Relaxation rate of a birth–death process with self-repressed production

A count n = 0, 1, 2, … rises by one at rate b(n) = 20/(n + 1) (self-repressed production) and falls by one at rate d(n) = 0.25n + 0.02n(n − 1)(n − 2) (decay + three-body loss). Bound the generator's gap Δ, with no cut-off on n.

Bounds are rounded outwards (lower ones down, upper ones up), and the constant B in Hardy's inequality is rounded up. Percentages come from the printed bounds.

For any observable f, the differences f(n+1) − f(n) decay under a tridiagonal matrix whose row n is −d(n), a(n) = b(n) + d(n+1), −b(n+1). Constants drop out, so its lowest level is Δ. A positive trial vector with successive ratios v(n) gives Chen's Barta-type bound Δ ≥ inf κ(n), κ = a(n) − d(n)/v(n−1) − b(n+1)v(n).
With v = 1, κ = (6n⁴ + 12n³ + 19n² + 63n + 2050)/[100(n + 1)(n + 2)], and runs 10.25, 43/12, 2.04, 1.61, 1.64, 1.93, …. Its least value is at n = 3, so Δ ≥ 1.61.

From π(n+1)/π(n) = b(n)/d(n+1), the equilibrium π runs 4.6×10⁻⁶, 0.00037, 0.0073, 0.056, 0.190, 0.310, 0.265, 0.127, 0.036, 0.0066, …, with median 5. Hardy's inequality gives Δ ≥ 1/(4B), where B is the largest product of a tail's probability and the resistance Σ1/(πb) between it and the median. From the unrounded π, the largest on each side are 0.254 × 1.32 for n ≤ 4 and 0.436 × 0.968 for n ≥ 6. So Δ ≥ 1/(4 × 0.423) ≥ 0.591.

To force κ ≥ x, take p(n) = b(n+1)v(n) from the pivots p(n) = a(n) − x − b(n)d(n)/p(n−1). Long values of b, d and a are shown to five digits, but used unrounded:
n | b | d | a | p at x = 2, rounded down | at 2.01, up
0 | 20 | 0 | 20.25 | 18.25 | 18.24
1 | 10 | 0.25 | 10.5 | 8.363 | 8.353
2 | 20/3 | 0.5 | 2261/300 | 5.138 | 5.128
3 | 5 | 0.87 | 6.48 | 3.633 | 3.622
4 | 4 | 1.48 | 6.45 | 2.82 | 2.806
5 | 10/3 | 2.45 | 217/30 | 2.337 | 2.313
6 | 20/7 | 3.9 | 1233/140 | 2.039 | 1.98
7 | 2.5 | 5.95 | 11.22 | 1.924 | 1.698
8 | 20/9 | 8.72 | 14.552 | 2.48 | 1.131
9 | 2 | 12.33 | 18.9 | – | −4.913
As p(8) ≥ b(9), continue with v = 1. Then κ(9 + j) − 2 ≥ (6j⁴ + 228j³ + 3059j² + 16617j + 30270)/[100(j + 10)(j + 11)] ≥ 0, so Δ ≥ 2. The pivot −4.913 shows that a finite block has a level at or below 2.01, so Δ ≤ 2.01.

The same two tests, with x optimized:
pivots kept | tail v | Δ ≥ | Δ ≤ | width over the best upper bound | seconds
2 | 1 | 1.60 | 10.3 | 434% | 0.1
3 | 1 | 1.60 | 6.64 | 251% | 0.1
5 | 1 | 1.65 | 3.38 | 86% | 0.1
7 | 1 | 1.919 | 2.23 | 15% | 0.1
9 | 1 | 2.0040 | 2.0156 | 0.58% | 0.1
10 | 1 | 2.00655 | 2.00769 | 0.057% | 0.1
12 | 1 | 2.00679 | 2.00681 | <0.001% | 0.1

So 2.00679 ≤ Δ ≤ 2.00681, a width of under 0.001% of the upper bound. Hardy reaches 29% of that bound, and v = 1 reaches 80%. The test function n has ⟨b⟩/Var n ≈ 3.298/1.605, about 1.02 times that bound (uncertified).